Do 4sσ and 5fσ cross in NeN¹⁶⁺?

An electron in ℝ³ has H = −½Δ − 10/r_A − 7/r_B in atomic units, with A and B fixed R apart. In ξ = (r_A+r_B)/R and η = (r_B−r_A)/R, the level 4sσ has axial angular momentum m = 0, 3 nodes in ξ and no node in η, and 5fσ has m = 0, one node in ξ and 3 nodes in η (the names are those of the united atom). Are their energies E(R) ever equal?

Bounds are rounded outwards (lower ones down, upper ones up). The column "apart by at least" and the percentage come from the printed bounds.

4sσ starts from charge 17's 4s as −289/32 + 210.7R². At large R, 4sσ becomes A's n = 4 parabolic state with n₁ = 3, n₂ = 0, at −25/8. There it is about −25/8 − 7/R + 63/(5R²).
5fσ starts from charge 17's 5f as −289/50 − 1.028R². 2sσ, 3pσ, 4dσ and 5fσ never cross, so at large R they end at −25/2 (n = 2 on A), −49/8 (n = 2 on B), −50/9 (n = 3 on A) and −25/8 (n = 4 on A), 5fσ with parabolic numbers n₁ = 1, n₂ = 2. There it is about −25/8 − 7/R − 21/(5R²).
These series put 4sσ lower at small R and 5fσ lower at large R.

With E = −2p²/R², 2r_Ar_B(H−E) is the sum of X = −∂(ξ²−1)∂ + p²(ξ²−1) − 17Rξ on ξ > 1 and Y = −∂(1−η²)∂ + p²(1−η²) − 3Rη on |η| < 1. 4sσ pairs X's fourth eigenvalue α with Y's lowest β, and 5fσ the second with the fourth. As α + β grows with p and vanishes at the level, a level is above a trial energy exactly when its α + β > 0 there. On Laguerre and Legendre series, X and Y are diagonal plus a sum of squares. Dropping the squares beyond a cut gives exact floors under α and β, and zeroing the coefficients beyond it gives ceilings.
At R = 0.5 and p = 0.9, 4sσ has α ≤ −0.8 and β ≤ 0.2, so α + β ≤ −0.6; 5fσ has α ≥ −11.6 and β ≥ 12.4, so α + β ≥ 0.8. So 4sσ < −2(0.9/0.5)² < 5fσ.
At R = 0.8 and p = 1.45, 4sσ has α ≥ 1 and β ≥ 0, so α + β ≥ 1; 5fσ has α ≤ −13.5 and β ≤ 13.2, so α + β ≤ −0.3. So 5fσ < −2(1.45/0.8)² < 4sσ.
Hence they cross between 0.5 and 0.8. At 0.8, cuts at N Laguerre and L Legendre terms give:
N | L | 5fσ | 4sσ | apart by at least | time
5 | 5 | [−7.21, −6.78] | [−6.34, −6.16] | 0.44 | 10 ms
6 | 7 | [−6.806, −6.805] | [−6.166, −6.165] | 0.639 | 10 ms

Bisecting [0.5, 0.8], with cuts that enclose each level to 1/30 of their difference before rounding:
R | 4sσ | 5fσ | lower | N, L (each the larger of the two levels')
0.6 | [−6.55, −6.54] | [−6.29, −6.27] | 4sσ | 6, 6
0.7 | [−6.35, −6.34] | [−6.54, −6.52] | 5fσ | 6, 6
0.65 | [−6.438, −6.437] | [−6.396, −6.395] | 4sσ | 6, 7
0.68 | [−6.379, −6.378] | [−6.473, −6.472] | 5fσ | 6, 7
0.66 | [−6.4174, −6.4173] | [−6.4209, −6.4207] | 5fσ | 7, 8
0.655 | [−6.428, −6.427] | [−6.409, −6.408] | 4sσ | 6, 7
0.658 | [−6.4214, −6.4212] | [−6.4158, −6.4157] | 4sσ | 7, 8
A crossing lies in [0.658, 0.66], a range of 0.30%. The product RE falls as R grows, by the virial theorem, so the energy there is between 0.66×(−6.4174)/0.658 ≥ −6.437 and 0.658×(−6.4212)/0.66 ≤ −6.401, using long cuts for 4sσ's floor at 0.66 and its ceiling at 0.658.

There, uncertified, 4sσ has kinetic energy 5.11, ⟨ξ⟩ = 3.05 and ⟨η⟩ = 0.56 in its eigenfunctions of X and Y, and 5fσ has 8.08, 2.60 and −0.04, so the slopes differ by 2.97/0.658 ≈ 4.5. Both have m = 0, yet the non-crossing rule fails, because α is a further conserved quantity: about −0.221 for 4sσ and −12.7 for 5fσ.

Since RE falls, on a stretch [x, y] the difference 4sσ − 5fσ is at least (y × 4sσ's floor at y − x × 5fσ's ceiling at x)/y:
on [1.14, 1.5], (1.14×7.4 − 1.5×5.4)/1.5 ≥ 0.224;
on [0.96, 1.14], (0.96×7.1 − 1.14×5.8)/1.14 ≥ 0.178;
on [0.86, 0.96], (0.86×6.9 − 0.96×6)/0.96 ≥ 0.181;
on [0.8, 0.86], (0.8×6.8 − 0.86×6.08)/0.86 ≥ 0.245.
That excludes a crossing from 0.8 to 1.5.